Three qubits on a chain with YY coupling, and two modes with anisotropic and longitudinal coupling

With Pauli matrices X, Y, Z and untruncated oscillators a and b, in units of a's quantum,
H = 0.5(Z₁ + Z₂) + Z₃ + 0.25(Y₁Y₂ + Y₂Y₃) + a†a + 2b†b + [(0.4(X₁ − X₂ + X₃) − 0.2i(Y₁ − Y₂ + Y₃))a† + h.c.] + 0.6Z₂(b + b†).
Bound the ground energy E from below, by sums of squares and by constraints on the ground state's moments.

Bounds are rounded outwards (lower ones down, upper ones up). Gaps and percentages come from the printed numbers, unless stated otherwise.

H is real and commutes with Z₁Z₂Z₃(−1)^(a†a). A Ritz state with up to 12 quanta gives E ≤ −2.3633371, which is S ≈ 0.312 below the uncoupled level at −2.0518. Dropping the squares A†A with A = 0.4(X₁ − X₂ + X₃) − 0.2i(Y₁ − Y₂ + Y₃) + a and 2A†A with A = 0.3Z₂ + b leaves −0.78 + 0.34(Z₁ + Z₂) + 0.84Z₃ + 0.32(X₁X₂ − X₁X₃ + X₂X₃) + 0.33(Y₁Y₂ + Y₂Y₃) − 0.08Y₁Y₃, so E ≥ −2.5648, a gap of 0.65 S.

Any other squares A†A may be dropped too, if what remains acts on the qubits alone. Letting A combine a, a†, b, b† and qubit operators of the same symmetry gives −2.4173, closing 73% of that gap. Further terms in A, the best pair first, with the runners-up in brackets:
Z₁Z₂a and Z₁Z₂a†: −2.3947, 84% closed (in their place, the pair with Z₁Z₂Z₃a would reach about −2.3955 and that with Z₂a −2.3955).
iY₂Z₃b and iY₂Z₃b†: −2.3790, 92% closed (in their place, the pair with Z₁X₂Z₃b would reach about −2.3790 and that with iY₂b −2.3794).
X₂Z₃b and X₂Z₃b†: −2.3709, 96% closed (in their place, the pair with X₂b would reach about −2.3715 and that with Z₁X₂b −2.3716).
iY₁b and iY₁b†: −2.3691, 97% closed (in their place, the pair with X₁Z₂b would reach about −2.3695 and that with Z₂X₃b −2.3696).
X₁Z₂b and X₁Z₂b†: −2.3683, 98% closed (in their place, the pair with X₁b would reach about −2.3684 and that with iY₁Z₂X₃a −2.3684).

Allowing every A that is linear in the oscillators is the same as minimizing ⟨H⟩ over moments of degree 2 with all ⟨A†A⟩ ≥ 0, and gives −2.36355. An eigenstate also has ⟨[H, O]⟩ = 0, which that optimum violates. Of the most violated cases, these four gain most, with shares from unrounded bounds:
[H, X₃a] = −0.4 − 0.2Z₃ − 0.4(X₁X₃ − X₂X₃) + 0.2i(Y₁X₃ − Y₂X₃) − X₃a + 2iY₃a − 0.5iY₂Z₃a + 0.4(Z₃a² − Z₃a†a) has the mean −0.014. Imposed alone, it closes 16% of what is left.
[H, Z₁Z₂X₃a] = −0.4Z₁Z₂ + 0.2(X₁Z₂X₃ − Z₁X₂X₃ − Z₁Z₂Z₃) − 0.4i(Y₁Z₂X₃ − Z₁Y₂X₃) − Z₁Z₂X₃a + 2iZ₁Z₂Y₃a − 0.4(X₁Z₂X₃a² − X₁Z₂X₃a†a − Z₁X₂X₃a² + Z₁X₂X₃a†a − Z₁Z₂Z₃a² + Z₁Z₂Z₃a†a) − 0.8i(Y₁Z₂X₃a² + Y₁Z₂X₃a†a − Z₁Y₂X₃a² − Z₁Y₂X₃a†a) has the mean −0.016. Imposed alone, it closes 11% of what is left.
[H, X₁Z₃a] = −0.4Z₃ + 0.2(X₁X₃ − Z₁Z₃) − 0.4iX₁Y₃ + 0.4X₁X₂Z₃ − 0.2iX₁Y₂Z₃ − X₁Z₃a + iY₁Z₃a + 0.5i(X₁Y₂X₃a − Z₁Y₂Z₃a) − 0.4(X₁X₃a² − X₁X₃a†a − Z₁Z₃a² + Z₁Z₃a†a) − 0.8i(X₁Y₃a² + X₁Y₃a†a) has the mean −0.011. Imposed alone, it closes 11% of what is left.
[H, Z₂X₃a] = −0.4Z₂ − 0.2(X₂X₃ + Z₂Z₃) + 0.4iY₂X₃ − 0.4X₁Z₂X₃ + 0.2iY₁Z₂X₃ − Z₂X₃a + 2iZ₂Y₃a + 0.5iY₁X₂X₃a + 0.4(X₂X₃a² − X₂X₃a†a + Z₂Z₃a² − Z₂Z₃a†a) + 0.8i(Y₂X₃a² + Y₂X₃a†a) has the mean 0.011. Imposed alone, it closes 10% of what is left.
A ground state has ⟨O†[H, O]⟩ ≥ 0 as well, since O cannot lower its energy. The cases that limit the fourth moments are
O = a²: ⟨0.8(X₁a†²a − X₂a†²a + X₃a†²a) − 0.4i(Y₁a†²a − Y₂a†²a + Y₃a†²a) + 2a†²a²⟩ ≤ 0.
O = ab: ⟨0.6Z₂a†b†a + 0.4(X₁a†b†b − X₂a†b†b + X₃a†b†b) − 0.2i(Y₁a†b†b − Y₂a†b†b + Y₃a†b†b) + 3a†b†ab⟩ ≤ 0.
O = b²: ⟨1.2Z₂b†²b + 4b†²b²⟩ ≤ 0.

In the table O runs over the products whose commutator fits the degree, and ⟨Oᵢ†[H, Oⱼ]⟩ is a positive matrix. A row keeps the bound from a subset of its constraints if that came out higher.
constraints | moments | lower bound | gap/S | time
degree 2: squares | 251 | −2.36355 | 6.8e-4 | 0.1 s
and [H, O] | 251 | −2.363375 | 1.2e-4 | 0.2 s
and O†[H, O] | 251 | −2.363375 | 1.2e-4 | 0.4 s
degree 4: squares alone | 1143 | −2.36355 | 6.8e-4 | 6 s
and O†[H, O] for O = a², ab, b² | 1143 | −2.363354 | 5.4e-5 | 6 s
and [H, O] | 1143 | −2.3633384 | 4.2e-6 | 7 s
and O†[H, O] | 1143 | −2.3633384* | 4.2e-6 | 50 s
*Proved, but the solver was too inaccurate to tell whether these constraints give more.
Squares of degree 4 alone gain nothing, as their quartic terms cannot cancel. The solver's residuals are bounded with the ground state's ‖aᵏψ‖ ≤ 1.8ᵏ and ‖bᵏψ‖ ≤ 0.3ᵏ, which follow from taking those powers for O.

With ⟨H⟩ held below the Ritz bound, the sixth row encloses these moments of the equal mixture of ground states:
moment | first row's optimum (uncertified) | proved
⟨Z₁⟩ | −0.472 | [−0.4791, −0.4789]
⟨Z₂⟩ | −0.499 | [−0.5065, −0.5063]
⟨Z₃⟩ | −0.810 | [−0.8130, −0.8129]
⟨Y₁Y₂⟩ | −0.306 | [−0.3017, −0.3015]
⟨Y₂Y₃⟩ | −0.183 | [−0.1789, −0.1787]
⟨X₁a⟩ | −0.684 | [−0.6755, −0.6753]
⟨iY₁a⟩ | −0.117 | [−0.1128, −0.1127]
⟨X₂a⟩ | 0.624 | [0.6151, 0.6153]
⟨iY₂a⟩ | 0.116 | [0.1122, 0.1124]